Extinction rate of a population with splitting, hopping and death by crowding

Each site of an infinite chain is empty (0) or holds a particle (1). Strings of adjacent sites change as follows:
1 → 0 at rate 1
010 → 101 at rate 0.5
10 → 01 and 01 → 10 at rate 2 each
111 → 101 at rate 2
Bound the gap α above the empty state: the supremum of the rates at which the mean particle number decays exponentially from every finite start.

Bounds are rounded outwards (lower ones down, upper ones up). Percentages come from the printed bounds.

Let [w] count the occurrences of a pattern w, with * for any site, and let a prime denote the expected rate of change. Empty sites can be eliminated, as in [10] = [1] − [11]. Then
[1]′ = −0.5[1] − [11] − 1.5[111]
[11]′ = −6[11] + 5[1*1] − 5[111] − 0.5[1*11] − 0.5[11*1] + [1111]
[1*1]′ = 0.5[1] + 3[11] − 11[1*1] + 1.5[111] + 5[1**1] − 5[1111] − 0.5[1**11] + 0.5[1*111] − 0.5[11**1] + 0.5[111*1]
[111]′ = −9[111] + 2.5[1*11] + 2.5[11*1] − 5[1111] − [11*11] + [11111]

Lower bounds. These equations need not close. It is enough to find a combination F, at least a multiple of the particle number, with F′ ≤ −γF in every finite configuration; then α ≥ γ.
- F = [1] has F′ = −0.5[1] − [11] − 1.5[111]. On the configurations 1, 11, 101, 111, 1001, 1011, 1101, 1111, −F′/F is 0.50, 1.00, 0.50, 1.67, 0.50, 0.83, 0.83, 2.00. In general −F′ − 0.5F = [11] + 1.5[111] ≥ 0, so α ≥ 0.5.
- F = 100[1] − 25[11] − 12[1*1] − 5[111] = 58[1] + 30[01] + 12[001] + 17[011] has F′ = −56[1] + 14[11] + 7[1*1] + 2[111] − 60[1**1] + 60[1111] + 6[1**11] − 6[1*111] + 6[11**1] + 5[11*11] − 6[111*1] − 5[11111]. On the configurations 1, 11, 101, 111, 1001, 1011, 1101, 1111, −F′/F is 0.56, 0.56, 0.56, 0.56, 0.86, 0.79, 0.79, 0.56. In general −F′ − 0.55F = 0.6[1] + 0.5[11] + 0.05[011] + 0.4[0010] + 48[1001] + 42.6[1011] + 60[1101] + 6[01001] + 17[01011] + 6[10010] ≥ 0, so α ≥ 0.55.

Upper bounds. Ending the process once its particles span more than 3 sites only speeds the decay. The shapes 1, 11, 101, 111 then have the generator G = [[−1.5,0,0.5,0], [2,−6,4,0], [2,4,−11,0], [0,2,3,−9]]. The vector f = (16, 14, 9, 7) has −Gf = (19.5, 16, 11, 8) ≤ 1.23f, so α ≤ 1.23. Widths 2, 4, 6, 9, 12 with f optimized give 1.50, 1.03, 0.808, 0.681, 0.636 (the last in 3 s).

An F with F′ ≥ −γF likewise gives α ≤ γ. Linear programs over the patterns up to each length, verified in integers, give:
length | α ≥ | α ≤ | seconds
1 | 0.500 | 3.00 | 0.2
2 | 0.500 | 1.87 | 0.2
3 | 0.559 | 1.05 | 0.2
4 | 0.587 | 0.857 | 0.3
5 | 0.599 | 0.756 | 0.4
6 | 0.605 | 0.704 | 0.7
8 | 0.608 | 0.652 | 14

So 0.608 ≤ α ≤ 0.636, a width of 4.4% of the upper bound. Counts of single sites reach 79% of the upper bound.